An off-centre donor in a parabolic dot and a magnetic field

The confinement has ω_x = 1, ω_y = 1 and ω_z = 0.5, and B = 1 lies along z. In effective atomic units and without spin, H = ½(p + A)² + ½(x − 2)² + ½y² + 0.125z² − 1/r, with A = (−½y, ½x, 0). Enclose E, the lowest level with even parity under z → −z, in the 3D continuum.

Bounds, including intermediate ones, are rounded outwards (lower ones down, upper ones up). Gaps and percentages come from the printed numbers.

Expanded, H = H₀ − 1/r with H₀ = ½p² + 0.625ρ² + 0.125z² − 2x + ½L_z + 2, where ρ² = x² + y². Its normal modes have Ω⁴ − 3Ω² + 1 = 0, or Ω = 0.6180 and 1.618; Ω = 0.5 along z. So its spectrum in the sector starts at E₀ ≈ 1.368.

By the diamagnetic inequality, 0.325(p + A)² − 1/r ≥ −0.5/0.65. The rest of H is at least 0.7648, so E ≥ −0.0045. Giving 0.2p² to the attraction puts its level n = 1 at −0.5/0.4. Then H₀ − 0.2p² has Ω⁴ − 2Ω² + 0.25 = 0, or Ω = 0.3660 and 1.366; Ω = 0.3873 along z; and a classical minimum of −0.4, so it's at least 0.6596. Together, E ≥ −0.5904. From above, the trial function e^(−λr) with nℓ, m = 1s, 0 has ⟨H⟩ = 0.5λ² − λ + 2 + 1.375/λ², and λ = 1.6 gives E ≤ 2.2172.

To prove E ≥ ε, show that H − ε has no negative eigenvalue. For a share t of the kinetic energy, write H − ε = [t(p² + λ²)/2 − 1/r] + W. The bracket is diagonal in the Sturmians, which are Coulomb functions with the common exponent λ and ⟨1/r⟩ = 1. Its entries are tλn − 1, with n = radial nodes + ℓ + 1, so only the first few are negative. If W ≥ 0, then W ≥ WP(PWP)⁻¹PW for any projector P (Aronszajn), and with P on a few Sturmians that leaves a finite matrix. For one function φ, with w = ⟨s, Wφ⟩ on each Sturmian s, the determinant changes sign, so that one negative eigenvalue is lifted, if ⟨φ, Wφ⟩ + Σw²/(tλn − 1) < 0. Sturmians left out of a table have w = 0.

Take t = 0.22, λ = 2.5 and ε = 0.36. Then H₀ − 0.11p² has Ω⁴ − 2.45Ω² + 0.525625 = 0, or Ω = 0.48742 and 1.4874; Ω = 0.44159 along z; and a classical minimum of −22/145, so it's at least 1.0564. That is at least ε + tλ²/2 = 1.0475, so W ≥ 0. For the single Sturmian φ with nℓ, m = 1s, 0, which L_z annihilates,
  Wφ = [1.95/r − 1.485 + 0.625ρ² + 0.125z² − 2x]φ.
The table has each operator's element between s and φ at λ = 1. By scaling, w is their sum with the weights −1.485/2.5 = −0.594, 0.625/2.5³ = 0.04, 0.125/2.5³ = 0.008 and −2/2.5² = −0.32, plus 1.95 for s = φ.
s (nℓ, m) | overlap | ρ² | z² | x | w | tλn − 1 | w²/(tλn − 1)
1s, 0 | 1 | 2 | 1 | 0 | 1.444 | −0.45 | −4.634
2s, 0 | −√2/2 | −3√2 | −3√2/2 | 0 | 0.2333 | 0.1 | 0.5443
2p, 1 | 0 | 0 | 0 | −1 | 0.3200 | 0.1 | 1.024
2p, −1 | 0 | 0 | 0 | 1 | −0.3200 | 0.1 | 1.024
3s, 0 | 0 | 2√3 | √3 | 0 | 0.1524 | 0.65 | 0.03573
3p, 1 | 0 | 0 | 0 | 1/2 | −0.1600 | 0.65 | 0.03938
3p, −1 | 0 | 0 | 0 | −1/2 | 0.1600 | 0.65 | 0.03938
3d, 0 | 0 | −√6 | √6 | 0 | −0.07838 | 0.65 | 0.0095
4s, 0 | 0 | −1 | −1/2 | 0 | −0.04400 | 1.2 | 0.0016
4d, 0 | 0 | 1 | −1 | 0 | 0.03200 | 1.2 | 8.5e-4
The last column and ⟨φ, Wφ⟩ = 1.444 add up to −0.47 < 0. That lifts the bracket's only negative entry, so E ≥ 0.36.

Now P takes all Sturmians with n ≤ N. The upper bound is Rayleigh–Ritz's in the same shells, with its own λ, and both are checked in interval arithmetic.
N | functions | λ | t | lower | upper | gap/binding | seconds, given λ
1 | 1 | 2.4 | 0.23 | 0.37 | 2.3 | 3.7 | 0.01
2 | 4 | 2.1 | 0.2 | 0.64 | 1.44 | 1.5 | 0.02
3 | 10 | 2.5 | 0.135 | 0.760 | 1.16 | 0.77 | 0.02
5 | 35 | 3 | 0.093 | 0.831 | 0.940 | 0.21 | 0.02
7 | 84 | 3 | 0.0904 | 0.8468 | 0.872 | 0.049 | 0.08
10 | 220 | 4 | 0.056 | 0.85096 | 0.8526 | 0.0032 | 0.2
14 | 560 | 4 | 0.05596 | 0.851355 | 0.851388 | 6.4e-5 | 7
With E₀ ≈ 1.36803399, the binding energy obeys 0.516645 ≤ E₀ − E ≤ 0.516679, and relative gaps use its lower end. The earlier lower bounds fall short of the best upper one by 166% (diamagnetic inequality), 279% (shared kinetic energy) and 95.1% (one-function projection).

Perturbation theory from −1/2 adds 3.375 at first order, and −5203/768 (ℓ = 0), −9 (ℓ = 1) and −5/6 (ℓ = 2) at second order. Its total, −13.7, is below the best lower bound by 2820% of the binding energy.

Keeping only the lowest angular momenta, at N = 10 and the same λ, with t searched afresh:
max ℓ | its weight in ψ at N = 14 (uncertified) | lower | upper
0 | 0.2255 | 0.15 | 2.2
1 | 0.3255 | 0.58 | 1.38
2 | 0.2292 | 0.758 | 1.09
3 | 0.1257 | 0.826 | 0.97
4 | 0.0586 | 0.8430 | 0.907

The best Ritz function's moments (uncertified), with the first trial's in brackets, are ⟨1/r⟩ ≈ 0.589 (1.60), ⟨x²⟩ ≈ 3.38 (0.391), ⟨y²⟩ ≈ 0.408 (0.391), ⟨z²⟩ ≈ 0.808 (0.391), ⟨x⟩ ≈ 1.69 (0) and ⟨L_z⟩ ≈ −1.44 (0).

Varying a factor on the confining frequencies:
factor | E₀ | binding at least | at most
0.3 | 0.6581 | 0.77770 | 0.77771
0.7 | 1.035 | 0.56945 | 0.56950
1 | 1.368 | 0.51664 | 0.51668
1.4 | 1.837 | 0.49909 | 0.49972

The sector's lowest level of H + gx is concave in g, and its slope is the mean ⟨x⟩. So the chords between lower bounds at ±g and E ≤ 0.851388 enclose that mean.
g | lower at g | lower at −g | mean ≥ | ≤
0.6 | 1.615052 | −0.396620 | 1.27 | 2.09
0.06 | 0.950251 | 0.747242 | 1.647 | 1.736
0.006 | 0.861469 | 0.841036 | 1.680 | 1.726